Ising model on the tetragonal lattice of chains, with J₁, J₂, J₃, Y and h

The infinite tetragonal lattice of chains consists of the integer points (x, y, z), with metric R² = 3x² + 3y² + z². Each site has a spin σ = ±1, and H = Σ J σᵢσⱼ + Σ Y σᵢσⱼσₖσₗ − Σ h σᵢ, counting each pair once, with couplings labelled by symmetry class. Y acts on every image of the rectangle (0,0,0), (1,0,0), (0,0,1), (1,0,1) (2 per site).

class | R² | example | pairs per site
1 | 1 | (0,0,0) to (0,0,1) | 1
2 | 3 | (0,0,0) to (1,0,0) | 2
3 | 4 | (0,0,0) to (1,0,1), Δz = ±1 | 4

Bound the ground-state energy per site, E₀, for (J₁, J₂, J₃, Y, h) = (3, 1, 1, 1, 17), (5, 1, 2, 1, 1) and (−3, −1, −1, 1, 3).

With spatial averages M = ⟨σ⟩, C = ⟨σᵢσⱼ⟩ and U = ⟨σᵢσⱼσₖσₗ⟩, the energy per site is E = J₁C₁ + 2J₂C₂ + 4J₃C₃ + 2YU − hM. An inequality that holds in every state of a small cluster can be averaged over all the cluster's symmetry images. That makes it a linear constraint on these moments in any configuration, periodic or not. Below, a, b, c, … are the values on a cluster's sites, in order, and brackets give the classes of their pairs. Each step adds a constraint that the last optimum violates, and minimizes E again. The steps were picked from a wider search, with the final certificate known.

For (3, 1, 1, 1, 17), E = −17M + 3C₁ + 2C₂ + 4C₃ + 2U. Term by term, E ≥ −28 at the moments (M, C₁, C₂, C₃, U) = (1, −1, −1, −1, −1).
On the pair a (0,0,0), b (1,0,1) [in class 3], L₁ = ⟨(1−a)(1−b)⟩ = 1 − 2M + C₃ ≥ 0. It was −2 at the last optimum; now linear programming gives E ≥ −20 at (1, −1, −1, 1, −1).
On (0,0,0), (0,0,1) [in class 1], L₂ = ⟨(1−a)(1−b)⟩ = 1 − 2M + C₁ ≥ 0. It was −2; now E ≥ −14 at (1, 1, −1, 1, −1).
On (0,0,0), (1,0,0) [in class 2], L₃ = ⟨(1−a)(1−b)⟩ = 1 − 2M + C₂ ≥ 0. It was −2; now E ≥ −11 at (0, −1, −1, −1, −1).
On the right triangle a (0,0,0), b (1,0,0), c (0,0,1) [ac in class 1; ab in 2; bc in 3], ⟨(a+b+c)²⟩ = 3 + 2C₁ + 2C₂ + 2C₃ ≥ 1, as the sum is odd, so L₄ = 1 + C₁ + C₂ + C₃ ≥ 0. It was −2; now E ≥ −32/3 at (1/3, −1/3, −1/3, −1/3, −1).
On the rectangle a (0,0,0), b (1,0,0), c (0,0,1), d (1,0,1) [ac, bd in 1; ab, cd in 2; ad, bc in 3], ⟨(a+b+c+d−1)²⟩ = 5 − 8M + 4C₁ + 4C₂ + 4C₃ ≥ 1, so L₅ = 1 − 2M + C₁ + C₂ + C₃ ≥ 0. It was −2/3; now E ≥ −21/2 at (1/2, 0, 0, 0, −1).
The certificate is E + 21/2 = (15/4)L₁ + (11/4)L₂ + (7/4)L₃ + (1/4)L₅ + 2(1 + U), in which no term is negative. From above, a search of periodic cells suggests σ = −1 only where 2x + 2y + z ≡ 0 mod 4 (4-site cell). Per cell 2 of 4, 4 of 8 and 8 of 16 pairs are antiparallel, which matches the optimum, so E₀ = −21/2.
Relative to the ordering energy (a uniformly random configuration’s energy minus this one’s), 21/2, the gap went 167%, 90%, 33%, 4.8%, 1.6%, 0, and dropping one constraint reopens it to 71% (L₁), 52% (L₂), 33% (L₃) or 1.6% (L₅). For general couplings the multipliers are (8J₃ + h − 2J₁ − 4J₂)/4 on L₁, (2J₁ − 4J₂ − 8J₃ + h)/4 on L₂, (4J₂ + h − 2J₁ − 8J₃)/4 on L₃, (2J₁ + 4J₂ + 8J₃ − h)/4 on L₅ and 2Y on (1 + U). Varying h alone, the proof holds for 10 ≤ h ≤ 18.

For (5, 1, 2, 1, 1), E = −M + 5C₁ + 2C₂ + 8C₃ + 2U. With L₁ to L₅, E ≥ −13 at (0, −1, 1, −1, −1).
On the rectangle a (0,0,0), b (1,0,0), c (0,0,1), d (1,0,1) [ac, bd in 1; ab, cd in 2; ad, bc in 3; abcd in U], ⟨(1−a)(1+b)(1+c)(1−d) + (1+a)(1−b)(1−c)(1+d)⟩ = 2 − 4C₁ − 4C₂ + 4C₃ + 2U, so L₆ = 1 − 2C₁ − 2C₂ + 2C₃ + U ≥ 0. It was −2; now E ≥ −10 at (0, −1, 1/2, −1/2, −1).
On the sites of L₆, ⟨(1−a)(1+b)(1−c)(1+d) + (1+a)(1−b)(1+c)(1−d)⟩ = 2 + 4C₁ − 4C₂ − 4C₃ + 2U, so L₇ = 1 + 2C₁ − 2C₂ − 2C₃ + U ≥ 0. It was −2; now E ≥ −9 at (0, −1, 1, −1, 1).
The certificate is E + 9 = (11/2)L₄ + (1/2)L₅ + (3/2)L₆ + (1/2)L₇ + (1 + C₁). Take σ = −1 only where z ≡ 0 mod 2 (2-site cell). Per cell 2 of 2, 0 of 4 and 8 of 8 pairs are antiparallel, which matches the optimum, so E₀ = −9.
Relative to the ordering energy, 9, the gap went 44%, 11%, 0, and dropping one constraint reopens it to 78% (L₄), 28% (L₆) or 11% (L₇). Dropping just L₅ costs nothing. As C₂ = 1 + L₄ − (1/4)L₆ + (1/4)L₇ − 2(1 + C₁), and C₂ ≤ 1 always, any configuration within ε of E₀ has 1 − 2ε ≤ C₂ ≤ 1.

For (−3, −1, −1, 1, 3), E = −3M − 3C₁ − 2C₂ − 4C₃ + 2U. With L₁ to L₇, E ≥ −21/2 at (1/2, 1, 0, 1, −1).
On the sites of L₆, ⟨(1−a)(1−b)(1+c)(1+d) + (1+a)(1+b)(1−c)(1−d)⟩ = 2 − 4C₁ + 4C₂ − 4C₃ + 2U, so L₈ = 1 − 2C₁ + 2C₂ − 2C₃ + U ≥ 0. It was −4; now E ≥ −10 at (1, 1, 1, 1, 1).
The certificate is E + 10 = (5/4)L₆ + (1/4)L₇ + (1/2)L₈ + 3(1 − M) + 5(1 − C₃). Take σ = +1 everywhere. Per cell 0 of 1, 0 of 2 and 0 of 4 pairs are antiparallel, which matches the optimum, so E₀ = −10.
Relative to the ordering energy, 10, the gap went 5.0%, 0, and dropping one constraint reopens it to 5.0% (L₈). Dropping just L₆ or L₇ costs nothing. For general couplings the multipliers are (−J₁ − 2J₂)/4 on L₆, (J₁ + 4Y)/4 on L₇, (J₂ + 2Y)/2 on L₈, h on (1 − M) and −J₁ − 2J₂ − 4J₃ − 4Y on (1 − C₃). Varying h alone, the proof holds for h ≥ 0.

The searches whose results were kept took 0.7 s.